Quantum Max Cut on a graph with 7 vertices and 13 edges

On 7 qubits, hᵢⱼ = (1 − SWAPᵢⱼ)/2 projects on a singlet. Bound the top eigenvalue λ of Σ hᵢⱼ over the 13 edges 1–2, 1–3, 1–6, 2–3, 2–6, 3–4, 3–5, 3–7, 4–5, 4–6, 5–6, 5–7, 6–7.

Bounds are rounded outwards (lower ones down, upper ones up). Percentages come from the printed bounds, and the share of λ that the matching achieves is rounded down.

Any state's score bounds λ from below. A maximum cut, {1,2,4,5,7} | {3,6}, misses 1–2, 4–5, 5–7, and scores 10/2 as a product state. Singlets on the matching 1–6, 3–7, 4–5 leave 1/4 on the other edges, and score 3 + 10/4 = 5.5.

From above, a star of d edges has Σh ≤ (d+1)/2, so the positive parts of 2⟨h⟩ − 1 form a fractional matching. Its dual, yᵢ + yⱼ ≥ 1 with y = 1/2 on every vertex, gives λ ≤ (13 + 3.5)/2 = 8.25.

Squares of Hermitian operators are nonnegative, and expand by h² = h and {hᵢⱼ, hᵢₖ} = (hᵢⱼ + hᵢₖ − hⱼₖ)/2. Images are under the 8 symmetries generated by (4 7), (3 6) and (1 2).
  (6 − 3(h₁₃ + h₂₃) − 2(h₃₄ + h₃₇))² = 36 − 16.5(h₁₃ + h₂₃) − 12(h₃₄ + h₃₇) − 4.5h₁₂ − 3(h₁₄ + h₁₇ + h₂₄ + h₂₇) − 2h₄₇, weight 4, 2 images
  (3 − 2(h₁₂ + h₁₃ + h₂₃))² = 9 − 6(h₁₂ + h₁₃ + h₂₃), weight 5, 2 images
  (3 − 2(h₃₄ + h₃₅ + h₄₅))² = 9 − 6(h₃₄ + h₃₅ + h₄₅), weight 8, 4 images
The weighted sum is ≥ 0, with constant 2×4×36 + 2×5×9 + 4×8×9 = 666. Dropping non-edges, each coefficient of −h should reach 96:
  1–2: 2×4×4.5 + 2×5×6 = 96
  1–3, 1–6, 2–3, 2–6: 4×16.5 + 5×6 = 96
  3–4, 3–7, 4–6, 6–7: 4×12 + 8×6 = 96
  3–5, 5–6: 2×8×6 = 96
  4–5, 5–7: 2×8×6 = 96
So λ ≤ 666/96 = 6.9375.

Diagonalization certifies 6.49999 ≤ λ ≤ 6.50001. Measured from the lower end, the stars are 27% off and these squares 6.7%. At level k of a hierarchy, a semidefinite program finds the best sum of squares of degree-k polynomials in Paulis or swaps:
  Pauli level 1 (9 moments): λ ≤ 8.8751, 37% off
  swap level 1 (36 moments): λ ≤ 6.5642, 0.99% off
  Pauli level 2 (36 moments): λ ≤ 6.5036, 0.056% off
  swap level 2 (59 moments, 0.2 s): λ ≤ 6.50001, <0.001% off

Uncertified ⟨h⟩ at swap level 1 (in brackets, the top eigenstate), for one edge of each symmetry class: 0.23 (0.00) on 1–2, 0.60 (0.67) on 1–3, 0.54 (0.53) on 3–4, 0.15 (0.11) on 3–5, 0.73 (0.75) on 4–5. The relaxation puts 7.606 on the 21 pairs within {1…7}, where a total spin ≥ 1/2 allows (7 − 1)(7 + 3)/8 = 7.5. That constraint alone gives 6.5458, closing 29% of the gap.

Total spin 7/2 scores 0. For each lower total spin S, the top eigenvalue, and its bound from swap level 1 with ⟨hS²⟩ = S(S+1)⟨h⟩ imposed:
  S = 5/2, irrep [6,1], dimension 7 − 1 = 6: 3.5; bound 3.501
  S = 3/2, irrep [5,2], dimension 21 − 7 = 14: 6; bound 6.001
  S = 1/2, irrep [4,3], dimension 35 − 21 = 14: 6.5; bound 6.501
Only S = 1/2 has a bound reaching λ.

By the printed squares alone, the matching achieves 5.5/6.9375 ≥ 79.2% of λ.